Quantum Max Cut on a sawtooth ring of 4 triangles, with weights

On 8 qubits, hᵢⱼ = (1 − SWAPᵢⱼ)/2 projects on a singlet. Bound the top eigenvalue λ of Σ w hᵢⱼ over the 12 edges:
w = 3 on 1–3, 1–7, 3–5, 5–7
w = 1 on 1–2, 1–8, 2–3, 3–4, 4–5, 5–6, 6–7, 7–8

Bounds are rounded outwards (lower ones down, upper ones up). Percentages come from the printed bounds, and the share of λ that the matching achieves is rounded down.

Any state's score bounds λ from below. A maximum cut, {1,2,4,5,6,8} | {3,7}, misses 1–2, 1–8, 4–5, 5–6, and scores 16/2 as a product state. Singlets on the matching 1–7, 3–5 leave 1/4 on the other edges, and score 6 + 14/4 = 9.5.

From above, a star of d edges has Σh ≤ (d+1)/2, so the positive parts of 2⟨h⟩ − 1 form a fractional matching. Its dual, yᵢ + yⱼ ≥ w with y = 2 on {3,7} and 1 on {1,5} (0 elsewhere), gives λ ≤ (20 + 6)/2 = 13.

Squares of Hermitian operators are nonnegative, and expand by h² = h and {hᵢⱼ, hᵢₖ} = (hᵢⱼ + hᵢₖ − hⱼₖ)/2. Images are under the 8 symmetries generated by (2 8)(3 7)(4 6) and (1 3)(4 8)(5 7).
  (5 − (h₁₂ + h₁₈) − 3(h₁₃ + h₁₇))² = 25 − 5.5(h₁₂ + h₁₈) − 13.5(h₁₃ + h₁₇) − 1.5(h₂₃ + h₂₇ + h₃₈ + h₇₈) − 0.5h₂₈ − 4.5h₃₇, weight 2, 4 images
  (3 − 2(h₁₂ + h₁₃ + h₂₃))² = 9 − 6(h₁₂ + h₁₃ + h₂₃), weight 1, 4 images
The weighted sum is ≥ 0, with constant 4×2×25 + 4×9 = 236. Dropping non-edges, each coefficient of −h should reach 20w:
  8 edges like 1–2: 2×5.5 + 2×1.5 + 6 = 20
  1–3, 1–7, 3–5, 5–7: 2×2×13.5 + 6 = 60
So λ ≤ 236/20 = 11.8.

Diagonalization certifies 11.19258 ≤ λ ≤ 11.19259. Measured from the lower end, the stars are 16% off and these squares 5.4%. At level k of a hierarchy, a semidefinite program finds the best sum of squares of degree-k polynomials in Paulis or swaps:
  Pauli level 1 (6 moments): λ ≤ 14.5001, 30% off
  swap level 1 (41 moments): λ ≤ 11.3136, 1.1% off
  Pauli level 2 (41 moments): λ ≤ 11.2149, 0.20% off
  swap level 1 plus products of two edges (92 moments, 0.1 s): λ ≤ 11.19259, <0.001% off

Uncertified ⟨h⟩ at swap level 1 (in brackets, the top eigenstate), for one edge of each symmetry class: 0.33 (0.30) on 1–2, 0.72 (0.73) on 1–3. The relaxation puts 4.024 on the 10 pairs within {1,2,3,5,7}, where a total spin ≥ 1/2 allows (5 − 1)(5 + 3)/8 = 4. That constraint with its symmetry images gives 11.3052, closing 7% of the gap.

Total spin 4 scores 0. For each lower total spin S, the top eigenvalue, and its bound from swap level 1 with ⟨hS²⟩ = S(S+1)⟨h⟩ imposed:
  S = 3, irrep [7,1], dimension 8 − 1 = 7: 7; bound 7.001
  S = 2, irrep [6,2], dimension 28 − 8 = 20: x/2 ≈ 11.052, where x⁴ − 42x³ + 562x² − 2932x + 5096 = 0; bound 11.072
  S = 1, irrep [5,3], dimension 56 − 28 = 28: 11.129; bound 11.300
  S = 0, irrep [4,4], dimension 70 − 56 = 14: x/2 ≈ 11.193, where x² − 34x + 260 = 0; bound 11.212
Only S = 0 and 1 have bounds reaching λ.

By the printed squares alone, the matching achieves 9.5/11.8 ≥ 80.5% of λ.